Ground-state bootstrap of a soft mode with two components

On the whole of ℝ², with ħ = 1, H = ½(p_x² + p_y²) + V and
  V = (x² + y²) − (x² + y²)² − x²y² + 0.25(x² + y²)³ − x.
Bound the ground energy E₀ on both sides.

Bounds, including derived ones, are rounded outwards (lower ones down, upper ones up). Widths, growth factors and percentages come from the printed numbers, and keep two significant digits.

Expanded, V = 0.25x⁶ + 0.75x⁴y² + 0.75x²y⁴ + 0.25y⁶ − x⁴ − 3x²y² − y⁴ + x² + y² − x. The ground state is invariant under y → −y. The partial derivatives of V are
  V_x = 1.5x⁵ + 3x³y² + 1.5xy⁴ − 4x³ − 6xy² + 2x − 1
  V_y = 1.5x⁴y + 3x²y³ + 1.5y⁵ − 6x²y − 4y³ + 2y
Stationarity, ⟨[H, O]⟩ = 0, gives
  O = xp_x: ⟨p_x²⟩ = 1.5⟨x⁶⟩ + 3⟨x⁴y²⟩ + 1.5⟨x²y⁴⟩ − 4⟨x⁴⟩ − 6⟨x²y²⟩ + 2⟨x²⟩ − ⟨x⟩
  O = yp_y: ⟨p_y²⟩ = 1.5⟨x⁴y²⟩ + 3⟨x²y⁴⟩ + 1.5⟨y⁶⟩ − 6⟨x²y²⟩ − 4⟨y⁴⟩ + 2⟨y²⟩
  O = p_x: 1.5⟨x⁵⟩ + 3⟨x³y²⟩ + 1.5⟨xy⁴⟩ − 4⟨x³⟩ − 6⟨xy²⟩ + 2⟨x⟩ − 1 = 0
So E₀ = ⟨ε⟩, with ε = x⁶ + 3x⁴y² + 3x²y⁴ + y⁶ − 3x⁴ − 9x²y² − 3y⁴ + 2x² + 2y² − 1.5x.

Every state has ⟨O†O⟩ ≥ 0, and the ground state also has ⟨O†[H, O]⟩ ≥ 0, as O cannot lower its energy. For O = ∂_x + W, with a polynomial W, these are ⟨P⟩ ≥ 0 and ⟨N⟩ ≥ 0, where
  P = xV_x + W² − W_x, N = ½V_xx − 2WV_x + 0.5|∇W|², and likewise in the other variables.

From below:
  O = ∂_x − 0.6 − 0.4x + 0.2x² − 0.3y² + 0.5x³ + 0.3xy²: P₁ = 1.75x⁶ + 3.3x⁴y² + 1.59x²y⁴ + 0.2x⁵ − 0.18x³y² − 0.18xy⁴ − 4.36x⁴ − 6.36x²y² + 0.09y⁴ − 0.76x³ − 0.12xy² + 0.42x² + 0.06y² − 0.92x + 0.76
  O = ∂_y − 0.3y + 0.2xy + 0.5y³: P₂ = 1.5x⁴y² + 3x²y⁴ + 1.75y⁶ + 0.2xy⁴ − 5.96x²y² − 4.3y⁴ − 0.12xy² + 0.59y² − 0.2x + 0.3
  ε − 0.5P₁ − 0.5P₂ = 0.125x⁶ + 0.6x⁴y² + 0.705x²y⁴ + 0.125y⁶ − 0.1x⁵ + 0.09x³y² − 0.01xy⁴ − 0.82x⁴ − 2.84x²y² − 0.895y⁴ + 0.38x³ + 0.12xy² + 1.79x² + 1.675y² − 0.94x − 0.53
This equals −0.7 + Σ vᵀGv, where the positive pivots of G's Gaussian elimination show that it is a sum of squares:
  v = (xy², x³, y², x², x, 1), G = [0.389, 0.19, −0.0815, −0.0186, −0.837, 0.201; 0.19, 0.125, −0.0248, −0.05, −0.444, 0.121; −0.0815, −0.0248, 0.033, −0.01435, 0.156, −0.0425; −0.0186, −0.05, −0.01435, 0.068, 0.069, −0.0426; −0.837, −0.444, 0.156, 0.069, 1.8752, −0.47; 0.201, 0.121, −0.0425, −0.0426, −0.47, 0.17], pivots ≈ 0.39, 0.032, 0.0089, 0.015, 0.019, 0.016
  v = (y³, x²y, xy, y), G = [0.125, 0.158, 0.0765, −0.464; 0.158, 0.22, 0.0884, −0.603; 0.0765, 0.0884, 0.0687, −0.297; −0.464, −0.603, −0.297, 1.76], pivots ≈ 0.13, 0.020, 0.018, 0.0030
Hence E₀ ≥ −0.7.

From above:
  O = ∂_x + 2.8x − 0.2y² − 0.1xy²: N₃ = 0.3x⁶y² + 0.6x⁴y⁴ + 0.3x²y⁶ + 0.6x⁵y² + 1.2x³y⁴ + 0.6xy⁶ − 8.4x⁶ − 17.6x⁴y² − 9.6x²y⁴ − 1.6x³y² − 2.4xy⁴ + 26.15x⁴ + 38.52x²y² + 0.755y⁴ + 0.68xy² − 17.2x² − 3.6y² + 5.6x + 4.92
  O = ∂_y + 2.6y + 0.2xy + 0.1x²y: N₄ = −0.3x⁶y² − 0.6x⁴y⁴ − 0.3x²y⁶ − 0.6x⁵y² − 1.2x³y⁴ − 0.6xy⁶ − 6.6x⁴y² − 14.8x²y⁴ − 7.8y⁶ + 2.4x³y² + 1.6xy⁴ + 0.755x⁴ + 35.32x²y² + 24.55y⁴ + 0.02x³ − 0.76xy² − 2.72x² − 16.38y² + 0.52x + 4.38
  −ε − 0.14N₃ − 0.14N₄ − 0.15V_x = 0.176x⁶ + 0.388x⁴y² + 0.416x²y⁴ + 0.092y⁶ − 0.225x⁵ − 0.562x³y² − 0.113xy⁴ − 0.7667x⁴ − 1.3376x²y² − 0.5427y⁴ + 0.5972x³ + 0.9112xy² + 0.7888x² + 0.7972y² + 0.3432x − 1.152
This equals −2.3 + Σ vᵀGv:
  v = (xy², x³, y², x², x, 1), G = [0.174, 0.1065, −0.0565, −0.223, −0.344, 0.278; 0.1065, 0.176, −0.058, −0.1125, −0.545, −0.048; −0.0565, −0.058, 0.0313, 0.0712, 0.1776, −0.0624; −0.223, −0.1125, 0.0712, 0.3233, 0.3466, −0.467; −0.344, −0.545, 0.1776, 0.3466, 1.7228, 0.1716; 0.278, −0.048, −0.0624, −0.467, 0.1716, 1.148], pivots ≈ 0.17, 0.11, 0.0080, 0.030, 0.018, 0.12
  v = (y³, x²y, y), G = [0.092, 0.121, −0.287; 0.121, 0.175, −0.396; −0.287, −0.396, 0.922], pivots ≈ 0.092, 0.016, 0.0050
Hence E₀ ≤ 2.3.

Give weight 1 to x and y and weight 3 to each momentum. Both conditions, for all O up to a total weight, and stationarity, for products of two such O, form a semidefinite program in the moments. Its least and greatest ⟨H⟩ bound E₀, and its duals are checked exactly. The width between the bounds is relative to the zero-point energy, E₀ − min V ≈ 2.60.

constraints | free moments | lower | upper | width | seconds
⟨V⟩ with position moments only | 15 | −2.7648 | none | — | 0.02
weight 3, without ⟨O†[H, O]⟩ ≥ 0 | 14 | −0.64 | none | — | 0.03
weight 3 (12 operators) | 19 | −0.64 | 1.69 | 0.90 | 0.05
weight 4 (21 operators) | 34 | −0.34 | 0.45 | 0.30 | 0.1
weight 5 (33 operators) | 52 | −0.176 | 0.08 | 0.098 | 0.3
weight 6 (51 operators) | 70 | −0.16076 | −0.137 | 0.0091 | 1
weight 7 (75 operators) | 97 | −0.159973 | −0.15984 | 5.1×10⁻⁵ | 3
weight 8 (105 operators) | 130 | −0.15995624 | −0.15995497 | 4.9×10⁻⁷ | 10
weight 9 (145 operators) | 161 | −0.15995596 | −0.15995593 | 1.2×10⁻⁸ | 41

Trial states give E₀ ≤ −0.106 (Hartree product) and E₀ ≤ −0.15995575 (44 oscillator states a variable). The bootstrap's upper bound passes the first at weight 6.

With constraints left out at weight 7, each bound's distance from the opposite end of the best interval, [−0.15995596, −0.15995593], grows by the factor in brackets:

restriction | lower | upper
momenta appear in no product | −0.176 (×940) | 1.12 (×11000)
no product of two momenta | −0.16021 (×15) | −0.121 (×340)
no O above weight 3 mixes variables | −0.179 (×1100) | 0.16 (×2800)
no O of weight 7 acts on x | −0.16040 (×26) | −0.145 (×130)
no O of weight 7 acts on y | −0.16045 (×29) | −0.148 (×100)

The same constraints bound other means. The further columns are uncertified.

mean of | certified at weight 7 | a loose optimum at weight 3, without ⟨O†[H, O]⟩ ≥ 0 | Hartree product state
x | [0.96764, 0.96779] | 0.83 | 0.95
x² | [1.20323, 1.20337] | 1.05 | 1.17
y² | [0.64099, 0.64117] | 0.71 | 0.59
x²y² | [0.69685, 0.69706] | 0.99 | 0.69
x⁴ | [2.29086, 2.29117] | 2.03 | 2.16
p_x² | [1.18782, 1.18807] | 0.88 | 1.18

O = y − 0.02xy − 0.02x²y − 0.11y³ has zero mean, ⟨O[H, O]⟩ ≤ 0.3049 and ⟨O²⟩ ≥ 0.422, so E₁ − E₀ ≤ 0.723 (diagonalization gives 0.716). A Gaussian with variances 0.19 and 0.41, centred at (0.98, 0), gives E₀ ≤ 0.140, above the best upper bound by 12% of the zero-point energy. The harmonic approximation min V + ½Σω, with min V ≈ −2.765 and ω ≈ 2.47, 4.89, gives 0.915, which is provably too high.